Two strictly correlated electrons in a Gaussian dot with a super-Gaussian core

In the continuous plane, two electrons have a density ρ that is the sum of a part ∝ exp(−r³), holding 0.25, and a part ∝ exp(−r²/4), holding 1.75. Pairs at distance d repel with w = 1/d. V is the least mean repulsion of any plan, a joint distribution of the two positions with density ρ.

Bounds on the repulsion are rounded outwards (lower ones down, upper ones up). Gaps come from the printed numbers.

The distance is at most r₁ + r₂, with equality on opposite sides of the centre. Its mean is therefore at most ∫rρ ≈ 0.25·0.7385 + 1.75·1.772 ≈ 3.286, and as w is falling and convex, V ≥ w(∫rρ) ≥ 0.304. Placing the second electron at −r₁ gives V ≤ ∫ρ/(4r) ≤ 0.512. Convexity also makes it best to match small radii with large ones, since swapping partners brings two distances closer together whenever one pair has both larger radii. With N(r) the mean number within r, the optimal plan has N(r₁) = t and N(r₂) = 2 − t, for t uniform in (0, 1). The two radii meet at r = 1.50.

To bound its energy, cut t into K equal slices. Since w is convex, a pair's mean repulsion in a slice is at least w at its mean distance (Jensen), and at most the chord of w there, drawn across all distances that the positions' ranges allow (w at the least, if they are unbounded). For K = 5, with the chords from unrounded radii:
t | inner radius | outer radius | mean distance | repulsion ≥ | ≤
0 to 0.2 | 0 to 0.542 | 2.95 to ∞ | 0.3572 + 3.524 | 0.2576 | 0.3395
0.2 to 0.4 | 0.542 to 0.794 | 2.43 to 2.95 | 0.6723 + 2.666 | 0.2995 | 0.3035
0.4 to 0.6 | 0.794 to 1.02 | 2.07 to 2.43 | 0.90847 + 2.2422 | 0.3173 | 0.3202
0.6 to 0.8 | 1.02 to 1.25 | 1.77 to 2.07 | 1.1364 + 1.9163 | 0.3275 | 0.3301
0.8 to 1 | 1.25 to 1.50 | 1.50 to 1.77 | 1.38 + 1.63 | 0.3322 | 0.3348

Averaging over the slices, with the last upper bound standing for V in gap/V:
K | V ≥ | V ≤ | gap/V | time
1 | 0.304 | 0.667 | 118% | <0.01 s
2 | 0.305 | 0.396 | 30% | <0.01 s
5 | 0.30682 | 0.32562 | 6.1% | 0.01 s
20 | 0.30730 | 0.30951 | 0.72% | 0.04 s
100 | 0.307375 | 0.307605 | 0.075% | 0.2 s
500 | 0.3073841 | 0.3074127 | 0.0093% | 0.9 s

The dual certificate is the Kantorovich potential u, with u′(r) = w′(r + f), where f is the partner's radius, and u(∞) = 0. Then u(r₁) + u(r₂) − w(d) is greatest on the plan, where it equals 0.593, so V = ∫ρu − 0.593. Uncertified values:
r | N(r) | f | w(r + f) | u(r) | u(f)
0.12 | 0.010 | 4.53 | 0.215 | 0.589 | 0.219
0.27 | 0.052 | 3.75 | 0.249 | 0.581 | 0.261
0.47 | 0.153 | 3.123 | 0.278 | 0.567 | 0.305
0.67 | 0.296 | 2.66 | 0.300 | 0.550 | 0.343
0.85 | 0.448 | 2.33 | 0.314 | 0.533 | 0.374
1 | 0.581 | 2.10 | 0.323 | 0.518 | 0.398
1.2 | 0.755 | 1.83 | 0.330 | 0.496 | 0.426
1.4 | 0.920 | 1.606 | 0.333 | 0.474 | 0.451
1.6 | 1.075 | 1.406 | 0.333 | 0.452 | 0.474
1.9 | 1.290 | 1.15 | 0.328 | 0.419 | 0.502
2.4 | 1.585 | 0.811 | 0.311 | 0.368 | 0.537
3.1 | 1.842 | 0.479 | 0.279 | 0.307 | 0.566